Replacing the long-range repulsion in a nine-dot piece of the triangular lattice by a short-range lower bound

The dots, with one orbital each, lie on a triangular grid:

 1   2   3
   4   5   6
 7   8   9

The 16 nearest-neighbour bonds are 1–2–3, 4–5–6, 7–8–9, 1–4, 2–4, 2–5, 3–5, 3–6, 4–7, 4–8, 5–8, 5–9 and 6–9. The Hamiltonian is H = −t Σ hᵢⱼ + U Σ nᵢ↑nᵢ↓ + Σ Vᵢⱼnᵢnⱼ, where hᵢⱼ = Σσ (c†ᵢσ cⱼσ + h.c.) hops along a bond. Here t = 1 and U = 6, so energies are in units of t. The last sum has each pair of dots once. At r spacings apart, Vᵢⱼ is 2/r rounded to 0.01.

E₀ is the lowest energy of this finite extended Hubbard model with five electrons. How much of the repulsion can a short-range model keep, while staying below it as an operator?

Bounds are rounded outwards (lower ones down, upper ones up), and the uniform repulsion W is rounded down. Errors come from the printed numbers.

Up to one-body terms the repulsion is ½Σᵢⱼ Vᵢⱼnᵢnⱼ, with Vᵢᵢ = U. Its rows for inequivalent dots are:
dot 1: 6.00, 2.00, 1.00, 2.00, 1.15, 0.76, 1.15, 1.00, 0.76
dot 2: 2.00, 6.00, 2.00, 2.00, 2.00, 1.15, 1.00, 1.15, 1.00
dot 3: 1.00, 2.00, 6.00, 1.15, 2.00, 2.00, 0.76, 1.00, 1.15
dot 4: 2.00, 2.00, 1.15, 6.00, 2.00, 1.00, 2.00, 2.00, 1.15
dot 5: 1.15, 2.00, 2.00, 2.00, 6.00, 2.00, 1.15, 2.00, 2.00
dot 6: 0.76, 1.15, 2.00, 1.00, 2.00, 6.00, 0.76, 1.15, 2.00

Put xᵢ = nᵢ − ρᵢ, with ρ = (0.72, 0.46, 0.54, 0.5, 0.4, 0.66, 0.72, 0.46, 0.54) rounded from the symmetry-averaged density of H's numerical ground state, so that Σxᵢ = 0; all eigenvalues below are on such neutral vectors. If V − W is positive semidefinite on them, dropping ½x·(V − W)x can only lower the energy. This is Onsager's argument, and it leaves the repulsion W and a one-body potential. The simpler model's ground state, tried in the full H, also gives an upper bound. A uniform on-site W can be as large as V's least eigenvalue, 3.300, whose charge pattern is (0.00, 0.41, −0.41, −0.41, 0.00, 0.41, 0.00, 0.41, −0.41). With W = 3.3, the dropped term's mean in H's numerical ground state is spread over V's eigenvectors as follows.

eigenvalue v | ⟨x²⟩ along it | ½(v − 3.3)⟨x²⟩
3.300 | 0.4443 | 0.000
3.308 | 0.4064 | 0.002
3.551 | 0.4464 | 0.056
3.814 | 0.3959 | 0.102
4.438 | 0.3473 | 0.198
4.610 | 0.2901 | 0.190
6.389 | 0.1986 | 0.307
6.948 | 0.1417 | 0.258

A small semidefinite program then chooses, for each of two ranges, a W that is positive semidefinite on neutral vectors and makes that mean nearly least, and V − W ⪰ 0 is checked exactly after rounding. The table has one entry of each symmetry class where some W isn't 0.

dot or pair | V | W on-site | W up to one bond
1 | 6.00 | 4.10 | 4.62
2 | 6.00 | 3.12 | 4.62
3 | 6.00 | 3.53 | 4.58
4 | 6.00 | 3.01 | 4.46
5 | 6.00 | 3.04 | 4.38
6 | 6.00 | 3.19 | 4.68
1–2 | 2.00 | 0 | 0.78
1–4 | 2.00 | 0 | 0.63
2–3 | 2.00 | 0 | 0.76
2–4 | 2.00 | 0 | 0.74
2–5 | 2.00 | 0 | 0.63
3–5 | 2.00 | 0 | 0.58
3–6 | 2.00 | 0 | 0.77
4–5 | 2.00 | 0 | 0.62
5–6 | 2.00 | 0 | 0.59

Each interacting model's energy is certified by Cholesky factorization in every spin sector, in about 1.2 s. The best determinant found gives 3.925, which is 0.851 above the last row's upper bound. Errors are measured from that bound, as shares of this correlation energy.

W | largest eigenvalue of V − W | dropped term's mean in H's state | Σ⟨nᵢ↑nᵢ↓⟩ in the simpler model | E₀ ≥ | E₀ ≤ | lower bound's error
none (Hartree) | 6.95 | 5.519 | 0.66 | −3.399 | 4.357 | 761%
uniform on-site | 3.65 | 1.113 | 0.33 | 1.871 | 3.185 | 141%
on-site | 3.49 | 0.984 | 0.32 | 2.017 | 3.161 | 124%
up to one bond | 1.22 | 0.232 | 0.29 | 2.834 | 3.082 | 28%
all of V | 0.00 | 0.000 | 0.28 | 3.073 | 3.074 | –

Cutting V off in the fluctuations x, while keeping the one-body potential, isn't safe. Taking U alone or U and the bonds' Vᵢⱼ as W leaves least eigenvalues of −2.70 and −2.60 in V − W, and gives energies of about 5.398 and 3.154, both above E₀.